Casimir bounds for Fe₄Mn₄ as a triple cubane

Sites 1, 2, 7, 8 are Fe³⁺ (s = 5/2); sites 3, 4, 5, 6 are Mn²⁺ (s = 5/2). H = Σ J Sᵢ·Sⱼ over 16 bonds (model values, cm⁻¹):
J = 10 on 1–2, 1–3, 1–4, 2–3, 2–4, 5–7, 5–8, 6–7, 6–8, 7–8
J = 6 on 3–4, 3–5, 3–6, 4–5, 4–6, 5–6
Bound E₀, the lowest of its 1,679,616 energies, by splitting H into solvable pieces.

Bounds are rounded outwards (lower ones down, upper ones up). Gaps, the slack and its shares come from the printed numbers.

If H is a sum of pieces, E₀ is at least the sum of their lowest eigenvalues. S(A) sums the spins on the sites A, so S(A)² = Σ s(s+1) + 2Σ Sᵢ·Sⱼ. Two such spins of sizes a and b, coupled to c (written a ⊗ b → c), have S(A)·S(B) = [c(c+1) − a(a+1) − b(b+1)]/2. Images are under the 32 symmetries generated by (7 8), (5 6), (3 4), (1 2) and (1 7)(2 8)(3 5)(4 6).

Minimizing each bond, E₀ ≥ −10×10×(5/2)×(5/2 + 1) − 6×6×(5/2)×(5/2 + 1) = −1190. That would need S₃·S(1,2,4,5,6) = −5×8.75 = −43.75, below its minimum −33.75.

A star is a site with some of its neighbours. A linear program shares the couplings among stars:
  3 S₃·S(1,2,4,5,6) ≥ −3×(5/2)×(25/2 + 1) = −101.25; likewise S₄·S(1,2,3,5,6), S₅·S(3,4,6,7,8) and S₆·S(3,4,5,7,8)
  5 S₁·S(2,3,4) ≥ −5×(5/2)×(15/2 + 1) = −106.25; likewise S₂·S(1,3,4), S₇·S(5,6,8) and S₈·S(5,6,7)
  2 S₁·S(3,4) ≥ −2×(5/2)×(5 + 1) = −30; likewise S₂·S(3,4), S₇·S(5,6) and S₈·S(5,6)
Pairs in several pieces get their full J: 2×5 = 10 on 1–2; 5 + 3 + 2 = 10 on 1–3; 2×3 = 6 on 3–4, 3–5 (and pairs equivalent by symmetry). So E₀ ≥ −4×101.25 − 4×106.25 − 4×30 = −950. No weights do better: ⟨Sᵢ·Sⱼ⟩ = −6.25 on 1–2, 3–4, 3–5, 3–6, 4–5, 4–6, 5–6, 7–8; −7.5 on 1–3, 1–4, 2–3, 2–4, 5–7, 5–8, 6–7, 6–8 obeys all such inequalities at this energy. But it makes S(1,2,3,4)² = 35 + 2×(−2×6.25 − 4×7.5) = −50, below its minimum 0.

Adding triangles and tetrahedra:
  5 S(1,2,3,4)² ≥ 0; likewise S(5,6,7,8)²
  3 S₃·S(5,6) ≥ −3×(5/2)×(5 + 1) = −45; likewise S₄·S(5,6), S₅·S(3,4) and S₆·S(3,4)
  −4 S₃·S₄ ≥ −4×(5/2)×(5/2) = −25; likewise S₅·S₆
Pairs in several pieces get their full J: 10 − 4 = 6 on 3–4; 2×3 = 6 on 3–5 (and pairs equivalent by symmetry). Subtract the squares' s(s+1) terms, 40×8.75 = 350. So E₀ ≥ −4×45 − 2×25 − 350 = −580. Bicliques such as S(3,4)·S(1,2,5,6) gain nothing.

S(A)², S(B)² and S(A)·S(B) commute, so mixed pieces are solvable too, bonded or not:
  3 S₃·S(1,2,5,6) + 0.25 S(1,2,5,6)² is least at 5/2 ⊗ 10 → 15/2: 3×(−27.5) + 0.25×110 = −55 [4 images]
  7 S(1,2)·S(3,4) + 4 S(1,2)² + 2.5 S(3,4)² is least at 5 ⊗ 5 → 0: 7×(−30) + 4×30 + 2.5×30 = −15 [2 images]
  −S₃·S(7,8) + 0.25 S(7,8)² is least at 5/2 ⊗ 5 → 15/2: −12.5 + 0.25×30 = −5 [4 images]
Pairs in several pieces get their full J: 8 + 4×0.5 = 10 on 1–2; 7 + 3 = 10 on 1–3; 2×0.5 − 1 = 0 on 1–5; 5 + 2×0.5 = 6 on 3–4; 2×3 = 6 on 3–5 (and pairs equivalent by symmetry). Subtract the squares' s(s+1) terms, 32×8.75 = 280. So E₀ ≥ −4×55 − 2×15 − 4×5 − 280 = −550.

Any state's mean energy bounds E₀ from above. A collinear state with 3, 4, 7, 8 down frustrates 1–2, 3–4, 5–6, 7–8 and gives −8×62.5 − 4×37.5 + 2×37.5 + 2×62.5 = −450. In a coupled state Sᵢ acts as gᵢS(A) (projection theorem), with g = 1 at first. Joining A to B adds the energy K times the product S(A)·S(B), where K = Σ J gᵢgⱼ over the bonds between them:
  Align S(1,5,6) to 15/2: g = 1/3, inner bonds 6×6.25 = 37.5.
  Align S(3,4,7) to 15/2: g = 1/3, inner bonds 6×6.25 = 37.5.
  S₂ with S(3,4,7), 5/2 ⊗ 15/2 → 5: product (30 − 8.75 − 63.75)/2 = −21.25, K = 2×10×(1/3) = 20/3, energy −425/3; g scales by (8.75 − 21.25)/30 = −5/12 and 17/12.
  S(2,3,4,7) with S₈, 5 ⊗ 5/2 → 15/2: product (63.75 − 30 − 8.75)/2 = 12.5, K = 10×(17/36) = 85/18, energy 2125/36; g scales by (30 + 12.5)/63.75 = 2/3 and 1/3.
  S(1,5,6) with S(2,3,4,7,8), 15/2 ⊗ 15/2 → 0: product (0 − 63.75 − 63.75)/2 = −63.75, K = 10×(−5/18)×(1/3) + 4×10×(17/54)×(1/3) + 4×6×(17/54)×(1/3) + 2×10×(1/3)×(1/3) = 649/81, energy −55165/108.
So E₀ ≤ 2×37.5 − 425/3 + 2125/36 − 55165/108 = −27995/54, with S = 0.

method | certified E₀ | relative gap to −526.31
16 bonds | ≥ −1190.00 | 126%
+ 120 stars | ≥ −950.00 | 81%
+ 15 triangles and tetrahedra | ≥ −580.00 | 10%
+ 27 bicliques | ≥ −580.00 | 10%
10 pieces as above | ≥ −550.00 | 4.5%
SDP, ⟨O†O⟩ ≥ 0 for O linear in the spins (6 moments, <0.1 s) | ≥ −630.01 | 20%
SDP, O quadratic (53 moments, <0.1 s) | ≥ −527.56 | 0.24%
collinear | ≤ −450.00 | 14%
coupled | ≤ −518.42 | 1.5%
matrix-product state (10 multiplets kept, S = 0, 0.9 s) | ≤ −526.31 | 0

Uncertified ⟨Sᵢ·Sⱼ⟩, averaged over images, in the matrix-product state (coupled state in brackets): 6.25 (5.90) on 1–2, −7.19 (−6.89) on 1–3, 6.25 (6.25) on 3–4, −6.30 (−6.69) on 3–5. The last split's slack, −526.31 + 550 = 23.69, divides among its pieces by how far their means in that state (from unrounded correlations) exceed their minima:
piece | mean | minimum | share with images
7 S(1,2)·S(3,4) + 4 S(1,2)² + 2.5 S(3,4)² | −6.26 | −15 | 74%
3 S₃·S(1,2,5,6) + 0.25 S(1,2,5,6)² | −53.97 | −55 | 17%
−S₃·S(7,8) + 0.25 S(7,8)² | −4.48 | −5 | 9%